Casimir bounds for a Heisenberg magnet on an infinite square tube

Site i has spin sᵢ and spin vector Sᵢ (ħ = 1). H is the sum of h over all shifts of the site numbers by multiples of 4. Enclose the ground-state energy per cell, e₀, for
  (a) h = S₁·S₂ + S₁·S₄ + S₁·S₅ + S₂·S₃ + S₂·S₆ + S₃·S₄ + S₃·S₇ + S₄·S₈, with all spins 3/2
  (b) h = S₁·S₂ + S₁·S₄ + S₁·S₅ + S₂·S₃ + S₂·S₆ + S₃·S₄ + S₃·S₇ + S₄·S₈, with all spins 1
  (c) h = 2S₁·S₂ + 3S₁·S₄ + 2S₁·S₅ + 3S₂·S₃ + 2S₂·S₆ + 3S₃·S₄ + 3S₃·S₇ + 3S₄·S₈, with all spins 1
  (d) h = S₁·S₂ + 2S₁·S₄ + 2S₁·S₅ + S₂·S₃ + S₂·S₆ + 2S₃·S₄ + 2S₃·S₇ + 3S₄·S₈, with all spins 1

(a) Giving each term its own lowest eigenvalue, e₀ ≥ −30. Larger blocks can do better, and the addition of angular momenta solves some of them. Translates of a term count as the same term.

If the spins of two groups of sites add up to p ≥ q, the scalar product of their spin vectors is at least −q(p + 1). Allowing stars (a site with some of its neighbours), write h as the sum of the left sides in
  (1/2)S₅·(S₁ + S₆ + S₈ + S₉) ≥ −(1/2)·(3/2)·7 = −21/4
  (1/2)S₆·(S₂ + S₅ + S₇ + S₁₀) ≥ −21/4
  (1/2)S₇·(S₃ + S₆ + S₈ + S₁₁) ≥ −21/4
  (1/2)S₈·(S₄ + S₅ + S₇ + S₁₂) ≥ −21/4
The shared terms add up: (1/2)·2 = 1 for S₁·S₅, S₂·S₆, S₃·S₇, S₄·S₈; 1/2 + 1/2 = 1 for S₁·S₂, S₁·S₄, S₂·S₃, S₃·S₄. So e₀ ≥ −21. Allowing bipartite blocks (two groups with every bond between them) gains nothing.

For an upper bound, take the state, repeated every eight sites, with
  S₁ᶻ = S₃ᶻ = S₆ᶻ = S₈ᶻ = −3/2, S₂ᶻ = S₄ᶻ = S₅ᶻ = S₇ᶻ = 3/2
A bond between separate factors of the state gives ⟨Sᵢᶻ⟩⟨Sⱼᶻ⟩. Two cells give e₀ ≤ [(−3/2)·(3/2) + (−3/2)·(3/2) + (−3/2)·(3/2) + (3/2)·(−3/2) + (3/2)·(−3/2) + (−3/2)·(3/2) + (−3/2)·(3/2) + (3/2)·(−3/2) + (3/2)·(−3/2) + (3/2)·(−3/2) + (3/2)·(−3/2) + (−3/2)·(3/2) + (−3/2)·(3/2) + (3/2)·(−3/2) + (3/2)·(−3/2) + (−3/2)·(3/2)]/2 = −18.

Hence −21 ≤ e₀ ≤ −18, a gap of 17% of the trial energy's depth below the spectrum's mean (at 0).

(b) Term by term, e₀ ≥ −16.

Allowing stars, write h as the sum of the left sides in
  (1/2)S₅·(S₁ + S₆ + S₈ + S₉) ≥ −(1/2)·1·5 = −5/2
  (1/2)S₆·(S₂ + S₅ + S₇ + S₁₀) ≥ −5/2
  (1/2)S₇·(S₃ + S₆ + S₈ + S₁₁) ≥ −5/2
  (1/2)S₈·(S₄ + S₅ + S₇ + S₁₂) ≥ −5/2
Here (1/2)·2 = 1 for S₁·S₅, S₂·S₆, S₃·S₇, S₄·S₈; 1/2 + 1/2 = 1 for S₁·S₂, S₁·S₄, S₂·S₃, S₃·S₄. So e₀ ≥ −10. Allowing bipartite blocks gains nothing.

For an upper bound, take the state, repeated every eight sites, with
  S₁ᶻ = S₃ᶻ = S₆ᶻ = S₈ᶻ = 1, S₂ᶻ = S₄ᶻ = S₅ᶻ = S₇ᶻ = −1
Two cells give e₀ ≤ [−1 − 1 − 1 − 1 − 1 − 1 − 1 − 1 − 1 − 1 − 1 − 1 − 1 − 1 − 1 − 1]/2 = −8.

Hence −10 ≤ e₀ ≤ −8, a gap of 25% of the trial energy's depth below the spectrum's mean (at 0).

(c) Term by term, e₀ ≥ −42.

Allowing stars, write h as the sum of the left sides in
  (1/2)S₁·S₄ ≥ −(1/2)·1·2 = −1
  (1/2)S₂·S₃ ≥ −1
  S₅·(S₁ + S₆ + S₈ + S₉) ≥ −1·5 = −5
  S₆·(S₂ + S₅ + S₇ + S₁₀) ≥ −5
  (3/2)S₇·(S₃ + S₆ + S₈ + S₁₁) ≥ −(3/2)·1·5 = −15/2
  (3/2)S₈·(S₄ + S₅ + S₇ + S₁₂) ≥ −15/2
Here 1/2 + 1 + 3/2 = 3 for S₁·S₄, S₂·S₃; 1·2 = 2 for S₁·S₅, S₂·S₆; 1 + 1 = 2 for S₁·S₂; (3/2)·2 = 3 for S₃·S₇, S₄·S₈; 3/2 + 3/2 = 3 for S₃·S₄. So e₀ ≥ −27. Allowing bipartite blocks gains nothing.

For an upper bound, take the state, repeated every eight sites, with
  S₁ᶻ = S₃ᶻ = S₆ᶻ = S₈ᶻ = −1, S₂ᶻ = S₄ᶻ = S₅ᶻ = S₇ᶻ = 1
Two cells give e₀ ≤ [2·(−1) + 3·(−1) + 2·(−1) + 3·(−1) + 2·(−1) + 3·(−1) + 3·(−1) + 3·(−1) + 2·(−1) + 3·(−1) + 2·(−1) + 3·(−1) + 2·(−1) + 3·(−1) + 3·(−1) + 3·(−1)]/2 = −21.

Hence −27 ≤ e₀ ≤ −21, a gap of 29% of the trial energy's depth below the spectrum's mean (at 0).

(d) Term by term, e₀ ≥ −28.

Allowing stars, write h as the sum of the left sides in
  S₅·(S₁ + S₆ + S₈ + S₉) ≥ −5
  (1/2)S₆·(S₂ + S₁₀) ≥ −(1/2)·1·3 = −3/2
  S₇·(S₃ + S₆ + S₈ + S₁₁) ≥ −5
  (1/2)S₈·(S₄ + S₁₂) ≥ −3/2
  S₈·(S₄ + S₅ + S₇ + S₁₂) ≥ −5
Here 1·2 = 2 for S₁·S₅, S₃·S₇; 1 + 1 = 2 for S₁·S₄, S₃·S₄; (1/2)·2 = 1 for S₂·S₆; (1/2)·2 + 1·2 = 3 for S₄·S₈. So e₀ ≥ −18. Allowing bipartite blocks gains nothing.

For an upper bound, take the state, repeated every eight sites, with
  S₁ᶻ = S₃ᶻ = S₆ᶻ = S₈ᶻ = −1, S₂ᶻ = S₄ᶻ = S₅ᶻ = S₇ᶻ = 1
Two cells give e₀ ≤ [−1 + 2·(−1) + 2·(−1) − 1 − 1 + 2·(−1) + 2·(−1) + 3·(−1) − 1 + 2·(−1) + 2·(−1) − 1 − 1 + 2·(−1) + 2·(−1) + 3·(−1)]/2 = −14.

Hence −18 ≤ e₀ ≤ −14, a gap of 29% of the trial energy's depth below the spectrum's mean (at 0).